Weighted clusters for the spin-1/2 XXZ model on the J₁–J₂ triangular lattice, J = (1, 0.5), Δ = −0.25

Spins 1/2 sit on the infinite J₁–J₂ triangular lattice. Its 2D cell has one site (A), and A(1,0) is A shifted by (1,0) cells. Each cell's six bonds form two symmetry classes:
class 1, J₁ = 1: A–A(1,0), A–A(0,1), A–A(1,−1) (first neighbours, making a connected net)
class 2, J₂ = 0.5: A–A(1,1), A–A(2,−1), A–A(1,−2) (second neighbours, making separate nets)
H = Σ J (SˣᵢSˣⱼ + SʸᵢSʸⱼ + Δ SᶻᵢSᶻⱼ) counts each bond once, with Δ = −0.25 and ħ = 1. Bound the ground-state energy per site, e.

Bounds are rounded outwards (lower ones down, upper ones up). Gaps and percentages come from the printed numbers.

Let t₁, t₂ be the means of ⟨SˣSˣ + SʸSʸ⟩ over each class and z₁, z₂ those of ⟨SᶻSᶻ⟩ over each class. Then e = 3t₁ + 1.5 t₂ − 0.75 z₁ − 0.375 z₂. One bond splits by its total Sᶻ, with levels −0.4375, 0.5625, −0.0625 in class 1; −0.21875, 0.28125, −0.03125 in class 2. Term by term, e ≥ −3 × 0.4375 − 3 × 0.21875 > −1.9688.

Any state bounds e from above. These repeat a unit along the given cell vectors, perhaps with commuting or disjoint gates on top, so that interval arithmetic can evaluate them on the infinite lattice.
optimized unit | repeated by | e ≤
two unentangled spins | (1,0) (1,−2) | −0.375 + 10⁻⁶
two spins with 12 commuting gates exp(−iθSᶻSᶻ), one a bond, in local axes | (1,0) (1,−2) | −0.4157
one 16-site cluster | (3,2) (2,−4) | −0.4079
one 16-site cluster joined by three 4-site gates | (3,2) (2,−4) | −0.4154

For Anderson's cluster bound, spread one cell's total couplings, 3 for t₁, 1.5 for t₂, −0.75 for z₁ and −0.375 for z₂, over the matching terms in a cluster, to make an operator W. Averaged over its symmetry copies, ⟨W⟩ = e in the ground state, so e ≥ λ for its lowest eigenvalue λ. The weights can be tuned, and other terms added with weights that cancel over equivalent places, since neither changes that average. These are six of 50 clusters tried with tuned weights, each the best trade-off of bound and simplicity in its size range, except V, picked as a weaker contrast:
I, A with four of its twelve neighbours: A, A(−1,0), A(0,−1), A(−1,1), A(1,0)
II, A with six of its twelve neighbours: A, A(1,0), A(−1,0), A(0,1), A(0,−1), A(1,−1), A(−1,1)
III, A with eight of its twelve neighbours: A, A(−1,0), A(0,−1), A(−1,1), A(1,0), A(0,1), A(1,−1), A(−1,−1), A(−2,1)
IV, a class-1 triangle with nine of its 18 neighbours: A, A(1,0), A(0,1), A(1,1), A(1,−1), A(−1,1), A(−1,0), A(0,−1), A(2,0), A(0,2), A(2,−1), A(−1,2)
V, a class-2 triangle with nine of its 22 neighbours: A, A(1,1), A(−1,2), A(1,0), A(−1,1), A(0,2), A(−1,0), A(2,0), A(1,−1), A(1,2), A(−2,2), A(−1,3)
VI, a tetrahedron with ten of its 20 neighbours: A, A(1,0), A(0,1), A(1,1), A(2,−1), A(−1,2), A(2,0), A(1,−1), A(−1,1), A(0,2), A(−1,0), A(0,−1), A(2,1), A(1,2)

The table has certified lower bounds on e, with the number of free weights in brackets. The gap is from a row's best bound to the best trial state's energy, relative to that energy's magnitude, 0.4157.
cluster | sites | bonds by class | equal weights | tuned weights | added pair terms | added four-site terms | gap | seconds
I | 5 | 6+3 | −0.5425 | −0.5324 (8) | none free | −0.5286 (12) | 27% | 0.1
II | 7 | 12+6 | −0.5108 | −0.5087 (2) | none free | −0.5074 (3) | 22% | 0.3
III | 9 | 16+9 | −0.5174 | −0.4781 (26) | −0.4760 (34) | not run | 15% | 0.9
IV | 12 | 24+15 | −0.4716 | −0.4597 (12) | −0.4574 (18) | not run | 10% | 2
V | 12 | 18+12 | −0.5991 | −0.5947 (4) | −0.5947 (6) | −0.5928 (50) | 43% | 8
VI | 14 | 29+19 | −0.4695 | −0.4509 (26) | −0.4481 (44) | not run | 7.8% | 20
On VI, tuned weights close 35% of the gap from −0.4695 and added pair terms 5.2%. The 9 sites of III beat the 12 of V by 0.1168.

Number the sites of II from 1 to 7. Each row's terms share its weight evenly.
for | terms | equal weight | mean in a ground state of that W | tuned weight
t₁ | 1–2, 1–3, 1–4, 1–5, 1–6, 1–7 | 1.5 | −0.111 | 2
t₁ | 2–4, 2–6, 3–5, 3–7, 4–7, 5–6 | 1.5 | −0.126 | 1
t₂ | 2–5, 2–7, 3–4, 3–6, 4–6, 5–7 | 1.5 | −0.126 | 1.5
z₁ | 1–2, 1–3, 1–4, 1–5, 1–6, 1–7 | −0.375 | −0.025 | −0.7
z₁ | 2–4, 2–6, 3–5, 3–7, 4–7, 5–6 | −0.375 | −0.032 | −0.05
z₂ | 2–5, 2–7, 3–4, 3–6, 4–6, 5–7 | −0.375 | −0.032 | −0.375
Equal weights let t₁ be −0.126 on 2–4 but −0.111 on the equivalent 1–2. Tuning gives these two terms the weights 0.17 and 0.33, and both means become −0.116 in a mixture of the tuned W's lowest states. For total Sᶻ = 1/2, 3/2, 5/2, 7/2, W's lowest levels are −0.5086, −0.4466, −0.3604, −0.2812. With these rounded weights, interval Cholesky factorization proves W ≥ −0.5087, so e ≥ −0.5087.

The best lower bound is the table's entry for VI with added pair terms, whose certificate isn't printed. So −0.4481 ≤ e ≤ −0.4157, which is 0.0407 to 0.0731 below the unentangled state's −0.375. Diagonalizing 16 sites with periods (4,−4) (1,3) gives an uncertified −0.4267.
uncertified mean | optimum of cluster VI | best trial state | difference × coefficient in e
t₁ | −0.1054 | −0.0988 | 0.0198
t₂ | −0.1005 | −0.0847 | 0.0237
z₁ | −0.0188 | −0.0092 | −0.0072
z₂ | −0.0128 | −0.0021 | −0.0040
The last column adds up to 0.0323, which differs from cluster VI's gap of 0.0324 owing to rounding.

Retuning cluster IV, without added terms, at other values of Δ gives these bounds, beside its uncertified means:
Δ | e ≥ | t₁ | t₂ | z₁ | z₂
−0.85 | −0.9563 | 0.00 | 0.00 | 0.25 | 0.25
−0.65 | −0.7313 | 0.00 | 0.00 | 0.25 | 0.25
−0.45 | −0.5063 | 0.00 | 0.00 | 0.25 | 0.25
−0.05 | −0.4803 | −0.11 | −0.11 | −0.03 | −0.02
0.15 | −0.5034 | −0.11 | −0.11 | −0.03 | −0.02
0.55 | −0.5580 | −0.11 | −0.11 | −0.03 | −0.03
Used as a trial state at another Δ, the original ground state has energy e + (3z₁ + 1.5 z₂)(Δ + 0.25), which can't be below that row's bound. Since e ≤ −0.4157, Δ = 0.55 gives 3z₁ + 1.5 z₂ ≥ (−0.5580 + 0.4157)/0.8 ≥ −0.178 and Δ = −0.45 gives 3z₁ + 1.5 z₂ ≤ (−0.5063 + 0.4157)/(−0.2) ≤ 0.453.